# A lower bound that keeps the on-site repulsion, by freezing one spin at a time: 3 electrons in 3 orbitals of CH₂=CHCH₂···CH₃···H with C1 1.62 Å from C5 and 2.27 Å from H13

The reacting complex CH₂=CHCH₂···CH₃···H, with C1 1.62 Å from C5 and 2.27 Å from H13, in a straight line. We keep 3 electrons in 3 atom-centred combinations of ROHF/6-31G orbitals of the doublet, and freeze the other 30. They are 1 = sp(C1→C5), 2 = sp(C5→C1), 3 = s(H13). Only the Coulomb integrals (pp|qq) are kept, and the mean field of the others is included in h.

H = Σ h_pq E_pq + ½ Σ (pq|rs) (E_pq E_rs − δ_qr E_ps), where E_pq = a†_p↑ a_q↑ + a†_p↓ a_q↓. It is defined by these rounded integrals, in units of 10 millihartree, with h_pq = h_qp and (pq|rs) = (qp|rs) = (rs|pq). Any others are zero.
h11 = −109, h22 = −103, h33 = −84, h12 = −36, h13 = 7, h23 = −2
(11|11) = 75, (11|22) = 45, (11|33) = 22, (22|22) = 77, (22|33) = 15, (33|33) = 64

Proved bounds are rounded outwards, gaps and percentages come from the printed bounds, and a number after “at most” is rounded up. Means, estimates and other approximate numbers below are rounded one at a time, so a list of them can miss its exact total in the last digit, and one that shows as zero may just be small.

The aim is to bound the lowest energy E of 3 electrons from below, by an argument whose matrices have only one row for each orbital. Write n1 = E_11, T12 = E_12 + E_21 and so on, and |A|² = A†A.

## A trial state

For an upper bound use a Gutzwiller state ψ. Start from the determinant with these molecular orbitals, given as unnormalized combinations of orbitals 1 to 3:
two electrons in (9, 10, −1)
one up electron in (0, 1, 10)
Expand it in occupations of the original orbitals, and multiply each term by g_p for every doubly occupied p, with g = (0.9, 0.7, 0.6).
Summing exactly over its 9 determinants gives, for the occupations and the main hops,
⟨n1⟩ ≈ 1.01, ⟨n2⟩ ≈ 0.99, ⟨n3⟩ ≈ 1.00, ⟨T12⟩ ≈ 1.94, ⟨T13⟩ ≈ −0.15
The one-electron part of H has the mean −367.10 and the repulsion 94.32, both rounded up, so E ≤ −272.78.

## Dropping the fluctuations

Measure the charges from round values near their means, δn = n − (1, 1, 1), and let W = ½ Σ (pp|qq) δn_p δn_q, summed over all p and q. Then
H − W = −190 − 4.5 n1 − 4.5 n2 − 15 n3 − 36 T12 + 7 T13 − 2 T23
Call the matrix of this one-electron operator F. Its eigenvalues, rounded down and checked exactly, are −41, −15.37 and 32.35. The Coulomb matrix (pp|qq) is positive definite, so dropping W and filling the lowest levels gives Onsager's bound, E ≥ −190 − 2·41 − 15.37 = −287.37.

That is about 14.59 below the upper bound, and ⟨W⟩ in ψ accounts for 12.21 of it, because hopping keeps the charges fluctuating:
⟨δn1²⟩ ≈ 0.39, ⟨δn2²⟩ ≈ 0.39, ⟨δn3²⟩ ≈ 0.01

## How much on-site repulsion can be kept

The next argument can handle on-site terms ½ u_p δn_p², so take as much of them out of W as leaves the rest a sum of squares. Then Σ u_p c_p² can't exceed Σ (pp|qq) c_p c_q for any charges c that add up to zero. The tightest limits from moving one charge between two orbitals, along with the tightest for each orbital, are
u1 + u2 ≤ 62, u1 + u3 ≤ 95
Each unit of u_p gains about ½ ⟨δn_p²⟩, and the estimates here use unrounded values. Equal values can go up to about 30.2, for an estimated gain of 11.8. By this estimate, it is better to spend where the fluctuation is largest for its coefficient in these limits. Within the limits from every possible c, we maximize a weighted sum of the √(u_p + ū), where ū is the limit for equal values. We try weighting by the fluctuations, and then by how fast each u_p raises the next argument's bound, and keep the u with the higher bound. Tuning numerically gives
u = (22, 38, 71), with an estimated gain of 11.8.
The δn add up to zero, so eliminate δn3 from W′ = W − ½ Σ u_p δn_p² and complete the square in each of the others in turn. The weights are about 1.0 and 0.75, both positive, so W′ ≥ 0, and dropping it leaves a Hubbard model.

## Freezing one spin at a time

Let z_p = n_p − 1 and s_pσ = 2 a†_pσ a_pσ − 1, which is ±1. Then ½ u_p z_p² = Δ_p (1 + s_p↑ s_p↓), with Δ = u/4. Following Langer and Mattis, give half of this interaction to each spin. The up electrons then move in a potential ±Δ_p that the down electrons set:
K↑ = Σ M_pq (a†_p↑ a_q↑ − ½ δ_pq), with M_pq = f_pq + δ_pq Δ_p s_p↓,
and likewise for K↓. Off the diagonal, f = F. On it, f_pp = F_pp − u_p z̄_p − μ − v_p, where z̄ = z − δn is roughly the mean of z, and μ is a chemical potential, which is tuned, and usually puts zero between the filled and empty eigenvalues of f, or near a half-filled one. The terms v_p z_p are held back to cancel ones that the squares will produce, so v is adjusted to match those, both before and after the squares are rounded. Take
Δ = (5.5, 9.5, 17.75)
z̄ = (0, 0, 0)
μ = −14
v = (0.3, 0.4, −0.6)
Then f has the diagonal (9.2, 9.1, −0.4). The constant gains tr F + Σ Δ + ½ Σ u z̄² + μ Σ z, and becomes −190 − 24 + 32.75 = −181.25. So
H ≥ K↑ + K↓ − 181.25 + 0.3 z1 + 0.4 z2 − 0.6 z3

For two vectors χ and φ, let C = Σ χ_p a_p↑ and B = Σ (Mφ)_p a_p↑. The s_p↓ commute with every a_q↑, so B†B + BB† is just |Mφ|², and the terms with six fermion operators cancel between these two squares:
|wC + B|² + |wC† − B†|² = w² |χ|² + |Mφ|² + w ([C†, B] + [B†, C])
If the χ and φ run over dual bases, the commutators add up to 4K↑. Since s² = 1, |Mφ|² = φ·Qφ + 2 Σ Δ_p φ_p (fφ)_p s_p↓, where Q = f² + Δ². So, dividing by 4w and adding the two spins,
K↑ + K↓ ≥ −Σ (w |χ|² + φ·Qφ/w)/2 − Σ r_p z_p, with r_p = Δ_p Σ φ_p (fφ)_p/w,
where the unlabelled sums run over the basis, and each member has its own w > 0. Call the first sum the cost. The lower triangle of Q, rounded, is
1: 1460
2: −673, 1473
3: 134, −269, 368

## Choosing the basis

The simplest choice makes χ = φ each orbital in turn, with w = √Q_pp. The cost is then about 38.2 + 38.4 + 19.2 = 95.8, which would give about −277.1 if the terms in z still cancelled. That wastes the off-diagonal part of Q. Replacing the basis vector φ⁽ᵏ⁾ by φ⁽ᵏ⁾ − x φ⁽ʲ⁾, and χ⁽ʲ⁾ by χ⁽ʲ⁾ + x χ⁽ᵏ⁾, keeps the bases dual. To second order it is best at x = Q_jk/(w_j (w_j + w_k)), where it gains Q_jk²/(2 w_j w_k (w_j + w_k)). These are the pairs with a Q_jk that is not rounded to zero, or the twelve largest if there are more, worked out from the unrounded Q.

| j, k | x | estimated gain |
| --- | --- | --- |
| 1, 2 | −0.23 | 2.02 |
| 1, 3 | 0.06 | 0.21 |
| 2, 3 | −0.12 | 0.86 |

No basis can bring the cost below the trace of √Q, which is about 92.7. That is reached when Σ w χχᵀ = √Q, so take the χ from completing squares in √Q, which to first order gives the x above. We choose the basis before the last adjustment of v, and so with a Q slightly different from the one shown. The dual vectors φ form a triangular matrix. Round it to one decimal, move entries below its diagonal by 0.1 where that lowers the cost, and drop those that gain almost nothing. The χ are then the exact duals of the φ, and are shown rounded. Each w is near √(φ·Qφ/|χ|²), and each cost (w |χ|² + φ·Qφ/w)/2 is rounded up.

| φ | χ | φ·Qφ | w | cost |
| --- | --- | --- | --- | --- |
| (1, 0, 0) | (1, −0.2, 0.02) | 1460 | 37 | 38.98 |
| (0.2, 1, 0) | (0, 1, −0.1) | 1262 | 35 | 35.71 |
| (0, 0.1, 1) | (0, 0, 1) | 329.1 | 18 | 18.15 |

They give r ≈ (0.29, 0.46, −0.59). Since |z_p| ≤ 1, what is left of Σ (v_p − r_p) z_p is at least −0.08. Hence
E ≥ −181.25 − 38.98 − 35.71 − 18.15 − 0.08 = −274.17
which closes 90% of the gap between Onsager's bound and the upper bound.
In measuring how fast each u_p raises the bound, we had also evaluated u = (23, 38, 71), which with unrounded squares gives about −273.74 (computed, not proved).

## Where the slack is

The lower bound is at most 1.39 below the upper bound. Evaluating each nonnegative part in ψ shows where that slack lies.

| part | slack |
| --- | --- |
| W′, the repulsion that was dropped | 0.39 |
| the squares of the first row | 0.46 |
| the squares of the second row | 0.10 |
| the squares of the third row | 0.34 |
| rounding, and the leftover terms in z | 0.10 |

## Result

So −274.17 ≤ E ≤ −272.78 is proved for this Hamiltonian. The window is 1.39 wide (about 14 millihartree). Diagonalizing in floating point gives E ≈ −272.84, which isn't part of the proof.

# The same method for 3 electrons in 3 orbitals of CH₂=CHCH₂···CH₃···H with C1 1.93 Å from C5 and 1.48 Å from H13

The reacting complex CH₂=CHCH₂···CH₃···H, with C1 1.93 Å from C5 and 1.48 Å from H13, in a straight line. We keep 3 electrons in 3 atom-centred combinations of ROHF/6-31G orbitals of the doublet, and freeze the other 30. They are 1 = p(C1), 2 = sp(C5), 3 = s(H13). Only the Coulomb integrals (pp|qq) are kept, and the mean field of the others is included in h.

H = Σ h_pq E_pq + ½ Σ (pq|rs) (E_pq E_rs − δ_qr E_ps), where E_pq = a†_p↑ a_q↑ + a†_p↓ a_q↓. It is defined by these rounded integrals, in units of 10 millihartree, with h_pq = h_qp and (pq|rs) = (qp|rs) = (rs|pq). Any others are zero.
h11 = −103, h22 = −84, h33 = −92, h12 = 20, h13 = −20, h23 = −3
(11|11) = 68, (11|22) = 32, (11|33) = 35, (22|22) = 58, (22|33) = 17, (33|33) = 65

The aim is to bound the lowest energy E of 3 electrons from below, by an argument whose matrices have only one row for each orbital.

## A trial state

For an upper bound use a Gutzwiller state ψ. Start from the determinant with these molecular orbitals, given as unnormalized combinations of orbitals 1 to 3:
two electrons in (1, −1, 1)
one up electron in (0, 1, 1)
Expand it in occupations of the original orbitals, and multiply each term by g_p for every doubly occupied p, with g = (1, 0.5, 0.5).
Summing exactly over its 9 determinants gives, for the occupations and the main hops,
⟨n1⟩ ≈ 1.00, ⟨n2⟩ ≈ 1.00, ⟨n3⟩ ≈ 1.00, ⟨T12⟩ ≈ −1.33, ⟨T13⟩ ≈ 1.33
The one-electron part of H has the mean −332.33 and the repulsion 98.03, both rounded up, so E ≤ −234.30.

## Dropping the fluctuations

Measure the charges from round values near their means, δn = n − (1, 1, 1), and let W = ½ Σ (pp|qq) δn_p δn_q, summed over all p and q. Then
H − W = −179.5 − 2 n1 − 6 n2 − 7.5 n3 + 20 T12 − 20 T13 − 3 T23
Its eigenvalues, rounded down and checked exactly, are −31.19, −9.75 and 25.43. The Coulomb matrix (pp|qq) is positive definite, so dropping W and filling the lowest levels gives Onsager's bound, E ≥ −179.5 − 2·31.19 − 9.75 = −251.63.

That is about 17.33 below the upper bound, and ⟨W⟩ in ψ accounts for 14.02 of it, because hopping keeps the charges fluctuating:
⟨δn1²⟩ ≈ 0.38, ⟨δn2²⟩ ≈ 0.24, ⟨δn3²⟩ ≈ 0.24

## How much on-site repulsion can be kept

The next argument can handle on-site terms ½ u_p δn_p², so take as much of them out of W as leaves the rest a sum of squares. Then Σ u_p c_p² can't exceed Σ (pp|qq) c_p c_q for any charges c that add up to zero. The tightest limits from moving one charge between two orbitals, along with the tightest for each orbital, are
u1 + u2 ≤ 62, u1 + u3 ≤ 63
W is smallest on a pattern of charges near c = (2, −1, −1), which gives the limit 4 u1 + u2 + u3 ≤ 161.
Equal values can go up to about 26.8, for an estimated gain of 11.5. Tuning numerically gives
u = (17, 43, 44), with an estimated gain of 13.6.
The δn add up to zero, so eliminate δn3 from W′ = W − ½ Σ u_p δn_p² and complete the square in each of the others in turn. The weights are about 1.0 and 0.75, both positive, so W′ ≥ 0, and dropping it leaves a Hubbard model.

## Freezing one spin at a time

Take
Δ = (4.25, 10.75, 11)
z̄ = (0, 0, 0)
μ = −9
v = (0, −0.3, −0.7)
Then f has the diagonal (7, 3.3, 2.2). The constant gains tr F + Σ Δ + ½ Σ u z̄² + μ Σ z, and becomes −179.5 − 15.5 + 26 = −169. So
H ≥ K↑ + K↓ − 169 − 0.3 z2 − 0.7 z3

The lower triangle of Q, rounded, is
1: 867
2: 266, 535
3: −244, −417, 535

## Choosing the basis

The simplest choice makes χ = φ each orbital in turn, with w = √Q_pp. The cost is then about 29.4 + 23.1 + 23.1 = 75.6, which would give about −244.6 if the terms in z still cancelled. That wastes the off-diagonal part of Q. These are the pairs with a Q_jk that is not rounded to zero, or the twelve largest if there are more, worked out from the unrounded Q.

| j, k | x | estimated gain |
| --- | --- | --- |
| 1, 2 | 0.17 | 0.99 |
| 1, 3 | −0.16 | 0.83 |
| 2, 3 | −0.39 | 3.50 |

No basis can bring the cost below the trace of √Q, which is about 69.9. That is reached when Σ w χχᵀ = √Q, so take the χ from completing squares in √Q, which to first order gives the x above.

| φ | χ | φ·Qφ | w | cost |
| --- | --- | --- | --- | --- |
| (1, 0, 0) | (1, 0.2, −0.18) | 867 | 28 | 30.5 |
| (−0.2, 1, 0) | (0, 1, −0.4) | 464 | 20 | 23.2 |
| (0.1, 0.4, 1) | (0, 0, 1) | 268.46 | 16 | 16.39 |

They give r ≈ (−0.0282, −0.2903, −0.6875). Since |z_p| ≤ 1, what is left of Σ (v_p − r_p) z_p is at least −0.06. Hence
E ≥ −169 − 30.5 − 23.2 − 16.39 − 0.06 = −239.15
which closes 72% of the gap between Onsager's bound and the upper bound.

## Where the slack is

The lower bound is at most 4.85 below the upper bound.

| part | slack |
| --- | --- |
| W′, the repulsion that was dropped | 0.43 |
| the squares of the first row | 1.04 |
| the squares of the second row | 1.02 |
| the squares of the third row | 2.28 |
| rounding, and the leftover terms in z | 0.07 |
| rounding of the total and of the rows above | 0.01 |

## Result

So −239.15 ≤ E ≤ −234.30 is proved for this Hamiltonian. The window is 4.85 wide (about 48 millihartree). Diagonalizing in floating point gives E ≈ −234.35, which isn't part of the proof.